Anticommutation bounds for the Kitaev–Γ model on a cube

With Pauli matrices X, Y, Z on 8 sites, H is the sum of
−3XᵢXⱼ + YᵢZⱼ + ZᵢYⱼ on i–j = 1–4, 2–3, 5–6, 7–8
−3YᵢYⱼ + XᵢZⱼ + ZᵢXⱼ on i–j = 1–2, 3–4, 5–8, 6–7
−3ZᵢZⱼ + XᵢYⱼ + YᵢXⱼ on i–j = 1–6, 2–7, 3–8, 4–5
Bound its lowest eigenvalue E₀.

Bounds, including those on the stars' eigenvalues, are rounded outwards (lower ones down, upper ones up). Percentages come from the printed bounds.

The 36 terms alone give E₀ ≥ −12×3 − 24×1 = −60. If strings P anticommute in pairs, (Σ cP)² = Σ c². Split H into such groups, and add up their minima:
  −3X₁X₄ − 3Y₁Y₂ − 3Z₁Z₆ ≥ −√27
  Y₁Z₄ + Z₁X₂ + X₁Y₆ ≥ −√3
  Z₁Y₄ + X₃Z₄ + X₄Y₅ ≥ −√3
  −3X₂X₃ − 3Y₃Y₄ − 3Z₃Z₈ ≥ −√27
  Y₂Z₃ + X₁Z₂ + X₂Y₇ ≥ −√3
  Z₂Y₃ + Z₃X₄ + X₃Y₈ ≥ −√3
  −3X₅X₆ − 3Y₅Y₈ − 3Z₄Z₅ ≥ −√27
  Y₅Z₆ + Z₅X₈ + Y₄X₅ ≥ −√3
  Z₅Y₆ + Z₆X₇ + Y₁X₆ ≥ −√3
  −3X₇X₈ − 3Y₆Y₇ − 3Z₂Z₇ ≥ −√27
  Y₇Z₈ + X₆Z₇ + Y₂X₇ ≥ −√3
  Z₇Y₈ + X₅Z₈ + Y₃X₈ ≥ −√3
So E₀ ≥ −4×√27 − 8×√3 ≥ −34.642.

Or split H into stars, each with half of each of one site's bonds. Their lowest eigenvalues are at least −4.202 for {1…8}, so E₀ ≥ −33.616.

From above, take a stabilizer state with X₂X₃ = X₇X₈ = Z₁Z₆ = Z₄Z₅ = +1 and Y₂Z₃ = Y₇Z₈ = X₁Y₆ = X₄Y₅ = −1. Then Z₂Y₃ = X₂X₃·Y₂Z₃ = −1, Z₇Y₈ = X₇X₈·Y₇Z₈ = −1, Y₁X₆ = Z₁Z₆·X₁Y₆ = −1 and Y₄X₅ = Z₄Z₅·X₄Y₅ = −1. The other 24 terms average 0, as each anticommutes with one of these (X₁X₄ with Z₁Z₆, Y₁Z₄ with Z₁Z₆, Z₁Y₄ with X₁Y₆, X₅X₆ with Z₁Z₆, Y₅Z₆ with X₁Y₆, Z₅Y₆ with Z₁Z₆, Y₁Y₂ with X₂X₃, X₁Z₂ with X₂X₃, …). So E₀ ≤ −4×3 − 8×1 = −20.

Diagonalization certifies −28.82101 ≤ E₀ ≤ −28.82100. Relative to that upper bound, the groups are 20% off, the stars 17% and the stabilizer state 31%. A moment bound minimizes ⟨H⟩ requiring only ⟨O†O⟩ ≥ 0, for O in the span of 1 and:
  the 24 single Paulis (42 moments after symmetry): E₀ ≥ −50.401, 75% off
  the 36 terms, knowing only which anticommute (Lovász): E₀ ≥ −34.642, 20% off
  the terms, with their true products (78 moments): E₀ ≥ −33.597, 17% off
  + all strings on a site or bond (447 moments, 0.8 s): E₀ ≥ −29.971, 4.0% off
  + products of touching terms (1131 moments, 18 s): E₀ ≥ −28.858, 0.13% off
  + products of any two terms (2669 moments, 250 s): E₀ ≥ −28.8211, <0.001% off

Uncertified means of each type of term:
term | Lovász | last relaxation | a ground state
XX | 0.577 | 0.505 | 0.505
YZ | −0.577 | −0.444 | −0.444
ZY | −0.577 | −0.444 | −0.444
YY | 0.577 | 0.505 | 0.505
XZ | −0.577 | −0.444 | −0.444
ZX | −0.577 | −0.444 | −0.444
ZZ | 0.577 | 0.505 | 0.505
XY | −0.577 | −0.444 | −0.444
YX | −0.577 | −0.444 | −0.444